Completing the square for a Hulthén potential with exponential terms

(a) A particle in three dimensions has H = −∇² + V with V = −1/(e^r − 1) − 2e^(−r) (ħ²/2m = 1). E₀ is its lowest energy. Bound E₀ from below by factorizing H, and from above by a trial state.
(b) As in (a), with V = −4/(e^r − 1) − 2e^(−r).
(c) As in (a), with V = −10/(e^r − 1) − 2e^(−r).

Bounds are rounded outwards (lower ones down, upper ones up). Gaps, and the percentages by which bounds miss, come from the rounded numbers as printed.

(a) The ground state has no node, so work among s states. On u = rψ, with u(0) = 0, H acts as −u″ + Vu. Put z = 1 − e^(−r) ∈ (0, 1), so that z′ = 1 − z and V = −1/z − 1 + 2z.

For real W(r), integrating ‖u′ + Wu‖² by parts gives H = A†A + U, with A = d/dr + W and U = V + W′ − W² (it is enough to treat u that vanish near r = 0). As A†A ≥ 0, E₀ ≥ inf U, and a number lies under U if the difference can be written with no negative term.

With W = a/z + b, U = −(a² + a)/z² + (−2ab + a − 1)/z − b² − 1 + 2z, and inf U is largest near a = −1.00 and b = 1.47. For W = 3/2 − 1/z,
  W′ = 1/z² − 1/z and W² = 1/z² − 3/z + 9/4
  U = 1/z − 13/4 + 2z
  z(U + 17/40) = 1 − 113z/40 + 2z² = 2(z − 113/160)² + 31/12800 ≥ 0
so E₀ ≥ −17/40 = −0.425.

Upper bound. The mean energy of any trial state is at least E₀. The state u = z e^(−ar) has ⟨zⁿ⁺¹⟩/⟨zⁿ⟩ = (n + 3)/(2a + n + 3), and kinetic energy a(a + 1). So ⟨H⟩ = a(a + 1) − a − 1 − 1 + 6/(2a + 3), which has a minimum near a = 0.411, and a = 2/5 gives E₀ ≤ 14/25 − 7/5 − 1 + 30/19 = −124/475 < −0.26105.

A more flexible state does better. Take u = (1 + z/2)φ with φ = z e^(−r/2), so that u′/φ = 1/z − 1/2 − 5z/4. Averaging over the normalized φ², ⟨zⁿ⁺¹⟩/⟨zⁿ⟩ = (n + 3)/(n + 4), so ⟨1/z²⟩ = 3, ⟨1/z⟩ = 3/2, ⟨z⟩ = 3/4, ⟨z²⟩ = 3/5 and ⟨z³⟩ = 1/2. Then
  norm = ⟨1 + z + z²/4⟩ = 1 + 3/4 + 3/20 = 19/10
  kinetic = ⟨1/z² − 1/z − 9/4 + 5z/4 + 25z²/16⟩ = 3 − 3/2 − 9/4 + 15/16 + 15/16 = 9/8
  potential = ⟨−1/z − 2 + 3z/4 + 7z²/4 + z³/2⟩ = −3/2 − 2 + 9/16 + 21/20 + 1/4 = −131/80
and E₀ ≤ (9/8 − 131/80)/(19/10) = −41/152 < −0.26973.

So −0.42500 ≤ E₀ ≤ −0.26973, a gap of 58% of the binding energy. Numerically (uncertified) E₀ ≈ −0.269976. On the same scale the lower bound misses it by 57%, and the upper bounds −0.26105 and −0.26973 by 3.3% and 0.091%. In the numerical state, ⟨A†A⟩ makes up 10% of E₀ + 17/40 and ⟨U + 17/40⟩ the other 90%.

(b) Put z = 1 − e^(−r) ∈ (0, 1), so that z′ = 1 − z and V = −4/z + 2 + 2z.

With W = a/z + b, U = −(a² + a)/z² + (−2ab + a − 4)/z + 2 − b² + 2z, and inf U is largest near a = −1.00 and b = 2.64. For W = 8/3 − 1/z,
  W′ = 1/z² − 1/z and W² = 1/z² − 16/(3z) + 64/9
  U = 1/(3z) − 46/9 + 2z
  z(U + 7/2) = 1/3 − 29z/18 + 2z² = 2(z − 29/72)² + 23/2592 ≥ 0
so E₀ ≥ −7/2 = −3.5.

Upper bound. The state u = z e^(−ar) has ⟨zⁿ⁺¹⟩/⟨zⁿ⟩ = (n + 3)/(2a + n + 3), and kinetic energy a(a + 1). So ⟨H⟩ = a(a + 1) − 4(a + 1) + 2 + 6/(2a + 3), which has a minimum near a = 1.65, and a = 5/3 gives E₀ ≤ 40/9 − 32/3 + 2 + 18/19 = −560/171 < −3.2748.

So −3.5000 ≤ E₀ ≤ −3.2748, a gap of 6.9% of the binding energy. Numerically (uncertified) E₀ ≈ −3.27842. On the same scale the lower bound misses it by 6.8%, and the upper by 0.11%. In the numerical state, ⟨A†A⟩ makes up 2% of E₀ + 7/2 and ⟨U + 7/2⟩ the other 98%.

(c) Put z = 1 − e^(−r) ∈ (0, 1), so that z′ = 1 − z and V = −10/z + 8 + 2z.

With W = a/z + b, U = −(a² + a)/z² + (−2ab + a − 10)/z + 8 − b² + 2z, and inf U is largest near a = −1.00 and b = 5.53. For W = 83/15 − 1/z,
  W′ = 1/z² − 1/z and W² = 1/z² − 166/(15z) + 6889/225
  U = 1/(15z) − 5089/225 + 2z
  z(U + 2189/100) = 1/15 − 131z/180 + 2z² = 2(z − 131/720)² + 119/259200 ≥ 0
so E₀ ≥ −2189/100 = −21.89.

Upper bound. The state u = z e^(−ar) has ⟨zⁿ⁺¹⟩/⟨zⁿ⟩ = (n + 3)/(2a + n + 3), and kinetic energy a(a + 1). So ⟨H⟩ = a(a + 1) − 10(a + 1) + 8 + 6/(2a + 3), which has a minimum near a = 4.54, and a = 73/16 gives E₀ ≤ 6497/256 − 445/8 + 8 + 48/97 < −21.7512.

So −21.8900 ≤ E₀ ≤ −21.7512, a gap of 0.64% of the binding energy. Numerically (uncertified) E₀ ≈ −21.75210. On the same scale the lower bound misses it by 0.63%, and the upper by 0.0041%. In the numerical state, ⟨A†A⟩ makes up under 1% of E₀ + 2189/100 and ⟨U + 2189/100⟩ the rest.